Rydberg blockade on a 14-site patch of the triangular lattice, at detuning Δ = −1

14 atoms sit on a triangular grid of spacing 1 (dots are empty):
 .   1   2   3
   4   5   6   7
 8   9  10  11
   .  12  13  14
A radius of 1.3 blockades 28 pairs. No such pair may be doubly excited. In units of half the Rabi frequency, H = −Σ σˣᵢ − Δk on the allowed configurations, where k counts excited atoms and Δ = −1. Bound the lowest energy E₀.

Bounds, including those on Hψ/ψ, ⟨k⟩ and the cliques' levels, are rounded outwards (lower ones down, upper ones up). Widths come from the printed bounds.

Keeping the blockade only inside the cliques {1,2,5}, {3,6,7}, {4,8,9}, {10,12}, {11,13,14} enlarges the space, which can only lower the energy. Each clique is then a superatom whose drive grows as √size, with lowest level −(−1 + √(1 + 4×3))/2 > −1.303 and −(−1 + √(1 + 4×2))/2 = −1, so E₀ ≥ −4×1.303 − 1 = −6.212.

Off-diagonal elements are ≤ 0, so E₀ ≥ min Hψ/ψ for any ψ > 0 (Barta). The N(k) configurations with k excitations leave at most F(k) atoms free to be excited. Take ψ = 0.45ᵏ. Then Hψ/ψ (last column) is lowest for an excited set that leaves the most free:
k | N | such a set | its free atoms | F | −k/0.45 + k − 0.45F ≥
0 | 1 | {} | {1…14} | 14 | −6.3
1 | 14 | {8} | {1,2,3,5,6,7,10…14} | 11 | −6.18
2 | 63 | {1,8} | {3,6,7,10…14} | 8 | −6.05
3 | 110 | {8,12,14} | {1,2,3,5,6,7} | 6 | −6.37
4 | 70 | {1,8,12,14} | {3,6,7} | 3 | −6.24
5 | 13 | {1,3,8,10,14} | {} | 0 | −6.12
So this ψ gives E₀ ≥ −6.37. From above, ψ = 0.4ᵏ weights the rows by N×0.16ᵏ ≈ 1, 2.24, 1.61, 0.451, 0.0459, 0.00136. The unrounded weights give ⟨k⟩ ≥ 1.309, so E₀ ≤ −(−1 + 2/0.4)⟨k⟩ ≤ −5.23.

Now let ψ be any function of k. Barta gives E₀ ≥ −6.19 if every ratio r(k) = ψ(k+1)/ψ(k) has F(k)r(k) ≤ 6.19 + k − k/r(k−1). Rounding each down:
  r(0) = 6.19/14 → 0.442
  r(1) = (6.19 + 1 − 1/0.442)/11 → 0.447
  r(2) = (6.19 + 2 − 2/0.447)/8 → 0.464
  r(3) = (6.19 + 3 − 3/0.464)/6 → 0.454
  r(4) = (6.19 + 4 − 4/0.454)/3 → 0.459
and finally 6.19 + 5 − 5/0.459 ≈ 0.30 ≥ 0. This is a tridiagonal eigenproblem with squared off-diagonals (k+1)F(k) = 14, 22, 24, 24, 15. Rayleigh's upper bound replaces F(k) by its mean (k+1)N(k+1)/N(k), giving 14, 2²×63/14 ≈ 18.0, 3²×110/63 ≈ 15.7, 4²×70/110 ≈ 10.2, 5²×13/70 ≈ 4.64.

Or each excited atom brings its own factor:
atoms | neighbours | factor | true occupation ≈
8 | 8: {4,9} | 0.47 | 0.17
14 | 14: {11,13} | 0.48 | 0.17
1 | 1: {2,4,5} | 0.43 | 0.13
3 | 3: {2,6,7} | 0.44 | 0.11
7 | 7: {3,6,11} | 0.44 | 0.13
12 | 12: {9,10,13} | 0.47 | 0.14
2 | 2: {1,3,5,6} | 0.44 | 0.09
4 | 4: {1,5,8,9} | 0.44 | 0.07
13 | 13: {10,11,12,14} | 0.38 | 0.07
9 | 9: {4,5,8,10,12} | 0.38 | 0.06
11 | 11: {6,7,10,13,14} | 0.44 | 0.06
5 | 5: {1,2,4,6,9,10} | 0.43 | 0.06
6 | 6: {2,3,5,7,10,11} | 0.41 | 0.05
10 | 10: {5,6,9,11,12,13} | 0.44 | 0.06
Of the 271 configurations, none is worse than the first of these three:
  {2,4,7,10,14} excited, none free: 5 − 4/0.44 − 1/0.48 ≥ −6.175
  {3,5,8,11,12} excited, none free: 5 − 2/0.44 − 1/0.43 − 2/0.47 ≥ −6.127
  {1,3,8,11,12} excited, none free: 5 − 1/0.43 − 2/0.44 − 2/0.47 ≥ −6.127
So E₀ ≥ −6.175, against −6.37 with one factor.

Barta's and Rayleigh's bounds, each optimized separately, with parameters counted after symmetry and widths relative to the 5.3241 that driving provably gains:
  ψ(k), from the two tridiagonal eigenvalues (5 parameters): [−6.1830, −5.2467], 18%
  a factor per excited atom (14 parameters): [−6.0996, −5.3154], 15%
  × a function of k (18 parameters): [−5.5819, −5.3180], 5.0%
  × a factor per free atom (30 parameters, 0.1 s): [−5.3674, −5.3239], 0.82%
  × pair factors at distance 2 in the blockade graph (58 parameters, 0.5 s): [−5.3453, −5.3240], 0.40%
  eigenvector (all 271 configurations): [−5.3242, −5.3241]

Elsewhere ψ(k) gives [−3.02, −2.81] at Δ = −4, [−8.37, −6.82] at Δ = 0, [−14.91, −12.43] at Δ = 2 and [−100.75, −100.23] at Δ = 20. For large Δ the ends approach −5Δ − 15/Δ and −5Δ − 4.64/Δ.